The saturation field of the extended Hubbard model on the kagome lattice

Spin-½ electrons move on an infinite two-dimensional lattice with sites A, B and C in each cell. Each cell's bonds, with the far end's cell offset in brackets, are A–B, A–C, B–C, B–A(1,0), C–A(0,1), B–C(1,−1). Each site has four bonds.

  H = Σ_bonds [−t T_ij + V q_i q_j] + Σ_sites (U/2) q_i²,

with T_ij = Σ_σ (c†_iσ c_jσ + h.c.) and q_i = n_i − 1. Here t = 1, V = 2 and U = 4. There is n = 1 electron per site. A field adds −ω times the total Sᶻ. What is the least ω = ω_c at which the state with all spins up is a ground state?

Bounds are rounded outwards (lower ones down, upper ones up), and Lanczos's values of Δ up; a tiny safety margin can shift even round values. Percentages come from the printed bounds.

A lower bound on ω_c. The polarized state cannot hop, and is an eigenstate of H with energy 0 per site. If one flipped spin changes H by Δ, a dilute gas of them wins for ω < −Δ. Apply S⁻_A − S⁻_B, summed over the cells R with phase exp(ik·R) at k = (0, π). Lanczos's recursion from this state has the diagonal elements 0, 2, 3.4, 32368/7405, ≈3.5698 and squared couplings 12, 10, 1481/150, ≈7.9502. Numbers marked ≈ are rounded from exact fractions, which the later steps use. Two vectors give Δ = 1 − √(1 + 12) ≤ −2.6055, and further ones −3.2272, −3.3744 and −3.4049.
A larger basis has every configuration, up to translation, that H reaches in a few steps from a flip within one site. With 135 of them, the lowest Δ is about −3.383 at k = (0, 0), −3.400 at (0, π/2), −3.415 at (0, π), −3.404 at (π/3, −π/3), −3.418 at (2π/3, −2π/3), −3.407 at (2π/3, 2π/3) and −3.414 at (π, π/2). At k = (2π/3, −2π/3) the proved bounds are:
steps | configurations | ω_c is at least
1 | 15 | 2.8419
2 | 39 | 3.2897
3 | 81 | 3.4069
4 | 135 | 3.4176
6 | 285 | 3.4198
Going on to 885 configurations adds nothing at this precision.
The flip can also fall apart. A hole at k = (0, 0) changes H by at most 0.0000, and a distant down electron at k = (0, 0) by at most −2.0000, so ω_c ≥ 2, which is no better.

An upper bound. Spread the terms of one cell of H − ωSᶻ − μ Σ q_i over equivalent places in a cluster operator h. The whole is then a positive sum of symmetric copies of h, so if all spins up is lowest in each, it is an exact ground state. The table has the least ω for which this was proved, with each type of term's total shared equally and with the shares optimized. All sites are equivalent. Sites are named by position, so B10 is site B of cell (1,0).
row | sites | bonds | equal weights | optimized | excess over 3.4198 | seconds
(a) | A00 B00 | 1 | 10.247 | 10.247 | 200% | <0.1
(b) | A00 B00 C00 | 3 | 6.001 | 6.001 | 75% | <0.1
(c) | A00 B00 C00 A01 | 4 | 6.927 | 5.484 | 60% | 0.2
(d) | A01 B01 C01 C10 A11 | 6 | 6.159 | 4.715 | 38% | 0.3
(e) | A01 B01 C01 A02 C10 A11 | 7 | 6.551 | 4.645 | 36% | 1
(f) | A01 B01 C01 A10 B10 C10 A11 | 9 | 5.987 | 4.395 | 29% | 5

Row (a), with sites numbered from 1 as listed, has bonds 12. At ω = 10.25 and μ = 0, take
  h = −6 T_12 + 6(q_1² + q_2²)/2 + 12 q_1 q_2 − 30.75(Sᶻ_1 + Sᶻ_2)/2.
All spins up has −15.375. With Sᶻ lower by ½, 1, 3/2, … the lowest levels exceed that by about 4.69, 0.006, 20.06, 30.75. So ω_c ≤ 10.25. The table's 10.247 has a separate certificate, not shown, with less rounded coefficients.

Row (b) has bonds 12 13 23. At ω = 6.01 and μ = 0, take
  h = −6(T_12 + T_13 + T_23)/3 + 6(q_1² + q_2² + q_3²)/3 + 12(q_1 q_2 + q_1 q_3 + q_2 q_3)/3 − 18.03(Sᶻ_1 + Sᶻ_2 + Sᶻ_3)/3.
All spins up has −9.015. The levels exceed that by about 1.01, 0.01, 3.02, 6.02, 13.03, 18.03. So ω_c ≤ 6.01. The table's 6.001 has a separate certificate.

Row (c) has bonds 12 13 23 34. At ω = 5.49 and μ = −0.423, take
  h = −1.57 T_12 − 3.368(T_13 + T_23)/2 − 1.062 T_34 + 2.513(q_1² + q_2²)/2 + 3.688 q_3² − 0.201 q_4² + 2.248 q_1 q_2 + 8.295(q_1 q_3 + q_2 q_3)/2 + 1.457 q_3 q_4 + 1.104(q_1 + q_2)/2 + 0.413 q_3 − 0.248 q_4 − 9.123(Sᶻ_1 + Sᶻ_2)/2 − 5.976 Sᶻ_3 − 1.371 Sᶻ_4.
All spins up has −8.235. The levels exceed that by about 0.003, 0.004, 0.007, 0.89, 3.24, 6.38, 13.03, 16.47. So ω_c ≤ 5.49. The table's 5.484 has a separate certificate.

Row (d) has bonds 12 13 23 24 25 45. At ω = 4.72 and μ = 0.004, take
  h = −4.381(T_12 + T_23 + T_24 + T_25)/4 − 1.619(T_13 + T_45)/2 + 2.281(q_1² + q_3² + q_4² + q_5²)/4 + 3.719 q_2² + 10.114(q_1 q_2 + q_2 q_3 + q_2 q_4 + q_2 q_5)/4 + 1.886(q_1 q_3 + q_4 q_5)/2 + 0.02(q_1 + q_3 + q_4 + q_5)/4 − 0.032 q_2 − 9.059(Sᶻ_1 + Sᶻ_3 + Sᶻ_4 + Sᶻ_5)/4 − 5.101 Sᶻ_2.
All spins up has −7.08. The levels exceed that by about 0.11, 0.003, 0.005, 0.49, 1.21, 3.04, 4.51, 6.60, 11.52, 14.16. So ω_c ≤ 4.72. The table's 4.715 has a separate certificate.

Row (f) is best, and equal weights reach only 5.987. Result: 3.4198 ≤ ω_c ≤ 4.395. So no larger complex can lie more than 0.9752 per flip below the best of the trial states. The upper bound comes from row (f), by a separate certificate that is not shown.